Local energies of the spin-(½, 1) XX bond-alternating chain with a field along z

Each cell n ∈ ℤ has spins aₙ and bₙ of lengths ½ and 1 (ħ = 1), and

H = Σₙ [aˣₙbˣₙ + aʸₙbʸₙ + 0.5 (bˣₙaˣₙ₊₁ + bʸₙaʸₙ₊₁) − 0.5 (aᶻₙ + bᶻₙ)].

Bound the ground-state energy per cell, e, by Barta's inequality with Jastrow functions.

Bounds are rounded outwards (lower ones down, upper ones and ⟨H⟩ up), but a fraction's decimal after ≈ is rounded to the nearest. Gaps come from the printed bounds.

Turning every aₙ by π about z leaves no positive off-diagonal element. The ground state is then nonnegative, so for any ψ > 0, e is an average of the local energy Hψ/ψ per cell over configurations, and at least its minimum. For spins of length s and z component m, put ψ = φ Π √binomial(2s, s + m). A step from m to m ± 1 then contributes s ∓ m in place of a square root. A pattern lists the sites in the order a₁, b₁, a₂, … and repeats. In patterns, +, 0 and − are m = 1, 0 and −1.

For φ = 1 the local energy is −0.75 on ↑+, −1 on ↑0, −1.25 on ↑−, −1.75 on ↓+ and −1.125 on ↑0↑−, and a search of all patterns finds nothing lower than −1.75.

For φ = Πₙ u^(bᶻₙ) v^((bᶻₙ)²), lowering aᶻₙ and raising bᶻₙ multiplies φ by u v^(2bᶻₙ + 1); lowering bᶻₙ and raising aᶻₙ₊₁, by u⁻¹ v^(−2bᶻₙ + 1) (with the values before the move).

pattern | local energy | at u = 6/5, v = 7/6
↑+ | −0.75 | −0.7500
↑0 | −0.25 − 0.75uv | −1.3000
↑− | 0.25 − 1.5uv⁻¹ | −1.2929
↓+ | −0.25 − 1.5u⁻¹v⁻¹ | −1.3214
↑0↑− | −0.75uv⁻¹ − 0.375uv | −1.2964

Each piece of the local energy depends on at most two consecutive spins, so a configuration is a path through overlapping words, and the lowest is a cycle. The table shows a few, including the lowest from a search of them all, the pattern ↓+, so e ≥ −37/28 ≈ −1.3214.

For φ = Πₙ u^(bᶻₙ) v^(2 aᶻₙbᶻₙ) w^(2 bᶻₙaᶻₙ₊₁), lowering aᶻₙ and raising bᶻₙ multiplies φ by u v^(−2bᶻₙ − 1) w^(−2bᶻₙ₋₁ + 2aᶻₙ₊₁); lowering bᶻₙ and raising aᶻₙ₊₁, by u⁻¹ v^(−2aᶻₙ + 2bᶻₙ₊₁) w^(2bᶻₙ − 1).

pattern | local energy | at u = 15/14, v = 4/5, w = 21/22
↑+ | −0.75 | −0.7500
↑0 | −0.25 − 0.5uv⁻¹w − 0.25uvw⁻¹ | −1.1137
↑− | 0.25 − uvw³ − 0.5uv³w | −0.7573
↓+ | −0.25 − u⁻¹vw³ − 0.5u⁻¹v³w | −1.1275
↑0↓+ | −0.25 − 0.625u⁻¹vw⁻¹ − 0.25uv⁻¹w⁻³ | −1.1239
↑+↓+↑0 | −5/12 − 0.5u⁻¹vw − 0.25uv⁻¹w⁻¹ | −1.1238

With words of four spins, the search finds no cycle below the pattern ↓+, so e ≥ −1.1275.

A matrix-product state of bond dimension 32 gives e ≤ −1.0634. Each row below optimizes one factor for every product of z components of its type, but for the conserved total, whose factor affects only ⟨H⟩ and is tuned for that. Distances count places in the order above. The factors printed above were simplified, so a row of the same type can do better. A gap is the distance to −1.0634 as a fraction of |e| ≈ 1.0634.

products | factors | e ≥ | gap | some lowest patterns | ⟨H⟩ in ψ | time without ⟨H⟩
one site | 2 | −1.311 | 23% | ↑0, ↓+ | −0.944 | 0.01 s
pairs, distance ≤ 1 | 4 | −1.124 | 5.7% | ↑0, ↓+, ↑0↓+ | −1.001 | 0.02 s
pairs, distance ≤ 2 | 6 | −1.108 | 4.2% | ↑0, ↓+, ↑+↓0 | −1.014 | 0.03 s
pairs, distance ≤ 3 | 8 | −1.100 | 3.4% | ↑0, ↑+↑+↓−, ↑0↓+↓+ | −1.030 | 0.07 s
pairs, distance ≤ 4 | 10 | −1.099 | 3.3% | ↑0, ↑+↑+↓−, ↑0↓+↓+ | −1.035 | 0.3 s
degree ≤ 4, distance ≤ 1 | 6 | −1.124 | 5.7% | ↑0, ↓+, ↑+↓+↑0 | −0.996 | 0.03 s
degree ≤ 4, distance ≤ 2 | 16 | −1.107 | 4.1% | ↑0, ↓+, ↑+↑− | −1.005 | 0.1 s

So local energies and that state give −1.099 ≤ e ≤ −1.0634. The lower bound comes from the optimized factors of the row “pairs, distance ≤ 4”, by a separate certificate that is not printed. For comparison, locally translation-invariant density matrices on seven spins give e ≥ −1.0708 (1 s), a gap of 0.0074, which is 4.8 times narrower than the 0.0356 of local energies. Altogether, with those density matrices, −1.0708 ≤ e ≤ −1.0634.